From DQG towards DQG+T1+T2, one inequality at a time: nitryl fluoride (NO₂F), (8e, 8o)

The model geometry is planar C2v, with these bond lengths in Å: N–F 1.43; each N–O 1.17. Angle: O1–N–O2 135°. H is the Coulomb Hamiltonian of 8 electrons in the 8 natural orbitals of a ¹A₁ CASSCF/def2-SVP solution, with 12 inner orbitals (6 a₁, 2 b₁, 4 b₂) kept full. This finite model is defined by its integrals in double precision, and its lower bounds say nothing about the continuum.

Orbitals (C2v labels; main atomic weights):
1 (a₁): σ(N–O); O 2p 53%, N 2s 40%
2 (b₂): σ(N–O); O 2p 59%, N 2p 39%
3 (a₁): σ(N–F); F 2p 64%, N 2p 26%
4 (a₂): nonbonding π; O 2p 99%
5 (b₁): π*(N–O); O 2p 53%, N 2p 41%
6 (a₁): σ*(N–F); F 2p 32%, N 2p 28%, N 2s 20%
7 (a₁): σ*(N–O); O 2p 36%, N 2s 27%, N 2p 21%
8 (b₂): σ*(N–O); N 2p 42%, O 2p 33%

The determinant Φ with occupations |22220000⟩ lies at −303.1548 hartree. E is H's lowest singlet eigenvalue, in millihartree (mEh) from there, and −E will be called the correlation energy. Starting from the DQG lower bound, how much does each short violated inequality of type T1 or T2 buy?

Energy bounds are rounded outwards (lower ones down, upper ones up). The gaps and percentages that follow come from the printed numbers.

⟨H⟩ is linear in the one- and two-electron density matrices (the moments), so its minimum under conditions that every state obeys is a lower bound, here certified in interval arithmetic. The minimizing moments are called the optimum. With annihilators a, occupations n = a†a and their total N, ⟨B†B⟩ ≥ 0 for any linear combination B of monomials aa (D), a†a† (Q) or a†a (G). For aaa (T1) or a†aa (T2), the three-electron terms cancel in ⟨B†B + BB†⟩ ≥ 0. The moments are spin-invariant, and obey the sum rules ⟨X(N − 8)⟩ = ⟨XS_z⟩ = 0 for X = 1 or a†a.

Full CI (480 ¹A₁ functions) gives a state Ψ with the leading weights |22220000⟩ 0.916, |22202000⟩ 0.036, |22020200⟩ 0.022, |21211010⟩ 0.0069, |11220011⟩ 0.0036, |20220002⟩ 0.0022 and occupations 1.987, 1.978, 1.949, 1.914, 0.087, 0.051, 0.020, 0.014. Ψ proves E ≤ −143.948 and is numerically exact, so a lower bound's gap to that is its own slack. DQG gives E ≥ −158.33, a gap of 10% of the correlation energy, and DQG+T1+T2 gives E ≥ −144.448 (0.35%, in 1.3 s). Each step below finds a few monomials that expose a violation in the last optimum, imposes the condition on all their combinations (a small block of its matrix), and minimizes again. Progress is given as a share of the way from DQG to DQG+T1+T2. Moments are uncertified, and those of the DQG optimum include the occupations 1.982, 1.975, 1.947, 1.907, 0.093, 0.054, 0.025, 0.018.

Step 1. The optimum violates T1 on orbitals 1 [σ(N–O)], 4 [nonbonding π] and 5 [π*(N–O)]. Take B₁ = a₅↑a₁↓a₁↑ and B₂ = a₅↑a₄↓a₄↑ (braces are anticommutators).
rounded mean of | Ψ | DQG
{B₁†, B₁} = n₁↑n₁↓n₅↑ + (1−n₁↑)(1−n₁↓)(1−n₅↑) = 1 − n₁↑ − n₁↓ − n₅↑ + n₁↑n₁↓ + n₁↑n₅↑ + n₁↓n₅↑ | 0.0439 | 0.0463
{B₂†, B₂} = n₄↑n₄↓n₅↑ + (1−n₄↑)(1−n₄↓)(1−n₅↑) | 0.0003 | −0.0009
{B₁†, B₂} = [n₅↑ + (1−n₅↑)]a†₁↑a†₁↓a₄↓a₄↑ = a†₁↑a†₁↓a₄↓a₄↑ | 0.0029 | 0.0103
The last column's −0.0009 for B₂ is already impossible, and the cross term makes it worse. For B = B₁ − 3B₂, ⟨B†B + BB†⟩ = 0.0463 − 9×0.0009 − 6×0.0103 = −0.0236, against 0.0292 in Ψ. Then E ≥ −157.81, up by 0.52, and 3.7% of the way.

Step 2. The optimum violates T2 on orbitals 4 [nonbonding π], 5 [π*(N–O)] and 6 [σ*(N–F)]. For B = a†₆↑a₅↑a₄↑, {B†, B} = n₄↑n₅↑(1−n₆↑) + (1−n₄↑)(1−n₅↑)n₆↑ = n₆↑ + n₄↑n₅↑ − n₄↑n₆↑ − n₅↑n₆↑ has the mean 0.0004 in Ψ, but −0.0019 in that optimum. Then E ≥ −157.73, up by 0.08, and 4.3% of the way.

Step 3. The optimum violates T1 on orbitals 1, 2 [σ(N–O)], 3 [σ(N–F)], 6 [σ*(N–F)] and 8 [σ*(N–O)]. Take B₁ = a₆↑a₃↑a₁↑ and B₂ = a₈↑a₃↑a₂↑.
rounded mean of | Ψ | after step 2
{B₁†, B₁} = n₁↑n₃↑n₆↑ + (1−n₁↑)(1−n₃↑)(1−n₆↑) = 1 − n₁↑ − n₃↑ − n₆↑ + n₁↑n₃↑ + n₁↑n₆↑ + n₃↑n₆↑ | 0.0008 | 0.0002
{B₂†, B₂} = n₂↑n₃↑n₈↑ + (1−n₂↑)(1−n₃↑)(1−n₈↑) | 0.0021 | 0.0001
{B₁†, B₂} = [n₃↑ + (1−n₃↑)]a†₁↑a†₆↑a₈↑a₂↑ = a†₁↑a†₆↑a₈↑a₂↑ | −0.0012 | −0.0023
In the last column the cross term's size exceeds the Cauchy–Schwarz limit √(0.0002×0.0001) = 0.0001. For B = B₁ + B₂, ⟨B†B + BB†⟩ = 0.0002 + 0.0001 − 2×0.0023 = −0.0043, against 0.0005 in Ψ. Then E ≥ −157.38, up by 0.35, and 6.8% of the way.

Step 4. The optimum violates T1 on orbitals 2 [σ(N–O)], 3 [σ(N–F)], 6 [σ*(N–F)] and 7, 8 [σ*(N–O)]. Take B₁ = a₇↑a₆↑a₂↑ and B₂ = a₈↑a₆↑a₃↑.
rounded mean of | Ψ | after step 3
{B₁†, B₁} = n₂↑n₆↑n₇↑ + (1−n₂↑)(1−n₆↑)(1−n₇↑) = 1 − n₂↑ − n₆↑ − n₇↑ + n₂↑n₆↑ + n₂↑n₇↑ + n₆↑n₇↑ | 0.0045 | 0.0041
{B₂†, B₂} = n₃↑n₆↑n₈↑ + (1−n₃↑)(1−n₆↑)(1−n₈↑) | 0.0010 | −0.0002
{B₁†, B₂} = [n₆↑ + (1−n₆↑)]a†₂↑a†₇↑a₈↑a₃↑ = a†₂↑a†₇↑a₈↑a₃↑ | −0.0017 | −0.0026
The last column's −0.0002 for B₂ is already impossible, and the cross term makes it worse. For B = B₁ + 2B₂, ⟨B†B + BB†⟩ = 0.0041 − 4×0.0002 − 4×0.0026 = −0.0071, against 0.0017 in Ψ. Then E ≥ −157.16, up by 0.22, and 8.4% of the way.

Step 5. The optimum violates T1 on orbitals 4 [nonbonding π], 5 [π*(N–O)] and 8 [σ*(N–O)]. Take B₁ = a₈↓a₈↑a₄↑ and B₂ = a₅↓a₅↑a₄↑.
rounded mean of | Ψ | after step 4
{B₁†, B₁} = n₄↑n₈↑n₈↓ + (1−n₄↑)(1−n₈↑)(1−n₈↓) = 1 − n₄↑ − n₈↑ − n₈↓ + n₄↑n₈↑ + n₄↑n₈↓ + n₈↑n₈↓ | 0.0441 | 0.0450
{B₂†, B₂} = n₄↑n₅↑n₅↓ + (1−n₄↑)(1−n₅↑)(1−n₅↓) | 0.0003 | −0.0001
{B₁†, B₂} = [n₄↑ + (1−n₄↑)]a†₈↑a†₈↓a₅↓a₅↑ = a†₈↑a†₈↓a₅↓a₅↑ | 0.0013 | 0.0085
The last column's −0.0001 for B₂ is already impossible, and the cross term makes it worse. For B = B₁ − 4B₂, ⟨B†B + BB†⟩ = 0.0450 − 16×0.0001 − 8×0.0085 = −0.0246, against 0.0385 in Ψ. Then E ≥ −157.09, up by 0.07, and 8.9% of the way.

Step 6. The optimum violates T2 on orbitals 1 [σ(N–O)], 4 [nonbonding π], 5 [π*(N–O)] and 6 [σ*(N–F)]. Take B₁ = a†₁↓a₅↑a₄↓ and B₂ = a†₆↑a₅↑a₄↑.
rounded mean of | Ψ | after step 5
{B₁†, B₁} = (1−n₁↓)n₄↓n₅↑ + n₁↓(1−n₄↓)(1−n₅↑) = n₁↓ − n₁↓n₄↓ − n₁↓n₅↑ + n₄↓n₅↑ | 0.0056 | 0.0057
{B₂†, B₂} = n₄↑n₅↑(1−n₆↑) + (1−n₄↑)(1−n₅↑)n₆↑ | 0.0004 | 0.0000
{B₁†, B₂} = [n₅↑ + (1−n₅↑)]a†₄↓a†₆↑a₄↑a₁↓ = a†₄↓a†₆↑a₄↑a₁↓ | 0.0000 | −0.0033
In the last column B₂ has a mean square of about zero, which by Cauchy–Schwarz leaves no room for such a cross term. For B = B₁ + 2B₂, ⟨B†B + BB†⟩ = 0.0057 + 4×0.0000 − 4×0.0033 = −0.0075, against 0.0072 in Ψ. Then E ≥ −157.01, up by 0.08, and 9.5% of the way.

Step 7. The optimum violates T1 on orbitals 1, 2 [σ(N–O)], 6 [σ*(N–F)] and 7, 8 [σ*(N–O)]. Take B₁ = a₈↑a₇↑a₆↓, B₂ = a₈↑a₁↓a₁↑ and B₃ = a₇↑a₂↑a₁↓.
rounded mean of | Ψ | after step 6
{B₁†, B₁} = n₆↓n₇↑n₈↑ + (1−n₆↓)(1−n₇↑)(1−n₈↑) = 1 − n₆↓ − n₇↑ − n₈↑ + n₆↓n₇↑ + n₆↓n₈↑ + n₇↑n₈↑ | 0.9587 | 0.9646
{B₂†, B₂} = n₁↑n₁↓n₈↑ + (1−n₁↑)(1−n₁↓)(1−n₈↑) | 0.0054 | 0.0072
{B₃†, B₃} = n₁↓n₂↑n₇↑ + (1−n₁↓)(1−n₂↑)(1−n₇↑) | 0.0041 | 0.0008
{B₁†, B₂} = [n₈↑ + (1−n₈↑)]a†₆↓a†₇↑a₁↓a₁↑ = a†₆↓a†₇↑a₁↓a₁↑ | 0.0061 | −0.0252
{B₁†, B₃} = −[n₇↑ + (1−n₇↑)]a†₆↓a†₈↑a₂↑a₁↓ = −a†₆↓a†₈↑a₂↑a₁↓ | 0.0170 | 0.0343
{B₂†, B₃} = −[n₁↓ + (1−n₁↓)]a†₁↑a†₈↑a₇↑a₂↑ = −a†₁↑a†₈↑a₇↑a₂↑ | 0.0037 | 0.0030
For B = B₁ + 6B₂ − 13B₃, the last column gives ⟨B†B + BB†⟩ = 0.9646 + 36×0.0072 + 169×0.0008 − 12×0.0252 − 26×0.0343 − 156×0.0030 = −0.3032, against 0.9000 in Ψ. Then E ≥ −156.60, up by 0.41, and 12% of the way.

Step 8. The optimum violates T1 on orbitals 1 [σ(N–O)], 3 [σ(N–F)], 5 [π*(N–O)] and 6 [σ*(N–F)]. Take B₁ = a₆↑a₅↑a₁↑ and B₂ = a₆↑a₅↑a₃↑.
rounded mean of | Ψ | after step 7
{B₁†, B₁} = n₁↑n₅↑n₆↑ + (1−n₁↑)(1−n₅↑)(1−n₆↑) = 1 − n₁↑ − n₅↑ − n₆↑ + n₁↑n₅↑ + n₁↑n₆↑ + n₅↑n₆↑ | 0.0059 | 0.0031
{B₂†, B₂} = n₃↑n₅↑n₆↑ + (1−n₃↑)(1−n₅↑)(1−n₆↑) | 0.0015 | 0.0014
{B₁†, B₂} = [n₅↑n₆↑ − (1−n₅↑)(1−n₆↑)]a†₁↑a₃↑ = −(1 − n₅↑ − n₆↑)a†₁↑a₃↑ | 0.0021 | 0.0036
In the last column the cross term's size exceeds the Cauchy–Schwarz limit √(0.0031×0.0014) = 0.0021. For B = B₁ − B₂, ⟨B†B + BB†⟩ = 0.0031 + 0.0014 − 2×0.0036 = −0.0027, against 0.0032 in Ψ. Then E ≥ −156.57, up by 0.03, and 13% of the way.

Some later steps, taken in the same way:
step | type | the block's lowest eigenvalue | E ≥ | of the way | gap over −E
10 | T1 | −0.0011 | −156.40 | 14% | 8.7%
15 | T1 | −0.00085 | −156.15 | 16% | 8.5%
20 | T2 | −0.0011 | −155.85 | 18% | 8.3%
30 | T2 | −0.00061 | −155.52 | 20% | 8.0%
40 | T1 | −0.00060 | −155.23 | 22% | 7.8%

At step 10, withdrawing the block of step 1, 2, 3, 4, 5, 6, 7 or 8 would cost 0.54, under 0.01, 0.25, 0.24, under 0.01, 0.12, 0.55 or 0.03 mEh. After step 40, the whole matrices still have an eigenvalue of −0.0037 in T1 and −0.0069 in T2.